Eight spin-½ bosons on Haldane's sphere at 2l = 6 with Coulomb repulsion, total spin 2

N = 8 spin-½ bosons share the 7 orbitals of one Landau level on a sphere, a finite shell with l = 3. That is the value 2l = N − 2 of the Moore–Read ν = 1 state. With n_m the number of pairs of angular momentum 2l − m (spin triplets for even m, singlets otherwise), and Haldane's pseudopotentials V_m as coefficients,
H = 1.0196 n₀ + 0.5302 n₁ + 0.4149 n₂ + 0.3622 n₃ + 0.3336 n₄ + 0.3179 n₅ + 0.3109 n₆.
These are the rounded values for 1/r (in units of e²/εℓ) in the n = 0 Landau level, with r the chord in magnetic lengths ℓ and radius √3. There is no neutralizing background. Bound the lowest energy E with total spin S = 2.

Bounds are rounded outwards (lower ones down, upper ones up), and the certificate's constant down. Gaps come from the printed numbers.

The 7 numbers n_m ≥ 0 sum to 28, of which S(S + 1)/2 + 3N(N − 2)/8 = 21 are triplets. Spread evenly over the pair states they give 17.33, the mean energy of all 13,860 states with S = S_z = 2. The best S = 2 vector in 1,450 occupation states (70 ms) gives E ≤ 13.79. Gaps to the upper bound are given as shares of the 3.54 gained below that mean.

Minimizing ⟨H⟩ over mean n_m, under conditions that every state obeys, bounds E from below. The rank-k density multipole has the square G_k = 8 + 2 Σ R_k(m) n_m ≥ 0, where the 6j symbol in R_k(m) = 7(−1)^m{3 3 6−m; 3 3 k} makes it a polynomial in x = (6 − m)(7 − m)/24 − 1: R₁ = x, R₂ = (24 x² + x − 8)/15. The spin density gives G′_k = 24 + 2 (Σ_triplet − 3 Σ_singlet) R_k n_m ≥ 0.
With G₁ alone, the minimum 11.92 has n₁ = 4, n₂ = 21 and n₃ = 3, where R₁ ≈ 0.250, −0.167, −0.500 and G₁ = 0.
With G₁ and G₂ alone, the minimum 13.16 has n₀ = 23/11, n₁ = 7, n₂ = 153/11 and n₆ = 5, where R₂ ≈ 0.417, −0.417, −0.500, 1.000 and G₁ = G₂ = 0.
With G₁, …, G₃ alone, the minimum 13.26 has n₀ ≈ 2.33, n₁ = 7, n₂ = 972/77, n₄ = 55/21 and n₆ = 24/7, where R₃ ≈ 0.167, −0.500, 0.167, 0.167, −1.000 and G₁ = G₂ = G₃ = 0.
Each row gives the bound, and the multipole that its minimum violates most (relative to its constant term), both from unrounded n_m.
conditions | E ≥ | gap | worst multipole | time
G_k, k ≤ 1 | 11.92 | 53% | G₂ = −17 | <1 ms
G_k, k ≤ 2 | 13.16 | 18% | G₃ = −3.7 | <1 ms
G_k, k ≤ 3 | 13.26 | 15% | all ≥ 0 | <1 ms
all G_k, G′_k | 13.26 | 15% | all ≥ 0 | 2 ms
Onsager's choice, subtracting the potential's own multipole expansion, gives 12.96 (gap 23%).

A rounded certificate for the full linear program subtracts
0.221 G₁ + 0.108 G₂ + 0.026 G₃ + 0.053 (triplets − 21)
from H, leaving the constant −1.7270 and pair energies ≥ 0.5349. So E ≥ 28·0.5349 − 1.7270 ≥ 13.25. The best trial state's excess of 0.54 over that sits, by unrounded values, in G₂ (41%), G₃ (39%), n₃ (10%) and n₅ (8%), with the other 2% in smaller terms. The unrounded certificate, which isn't printed, proves the stronger 13.26.

In all, 13.26 ≤ E ≤ 13.79, with the lower bound from the unrounded certificate.

The mean n_m at each optimum, and the structure factor from all the unrounded n_m (uncertified):
m | x | spread evenly | linear program | best trial
0 | 0.75 | 9.75 | 2.33 | 3.70
1 | 0.25 | 3.67 | 7.00 | 5.30
2 | −0.17 | 6.75 | 12.62 | 10.71
3 | −0.50 | 2.33 | 0 | 0.91
4 | −0.75 | 3.75 | 2.62 | 5.83
5 | −0.92 | 1.00 | 0 | 0.79
6 | −1.00 | 0.75 | 3.43 | 0.77
G_k/8 for k = 1, …, 6, linear program: 0, 0, 0, 2.65, 1.11, 2.26.
Best trial: 0.00, 0.26, 1.00, 1.47, 1.96, 1.73.

The same conditions, spin by spin:
S | E ≥ | E ≤
0 | 13.12 | 13.80
1 | 13.16 | 13.88
2 | 13.26 | 13.79
3 | 13.45 | 14.17
4 | 13.83 | 14.21
The ground state must have S ≤ 3. A Zeeman term −B S_z forces S = 4 when B > 0.76, and can't when 0 ≤ B < 0.02.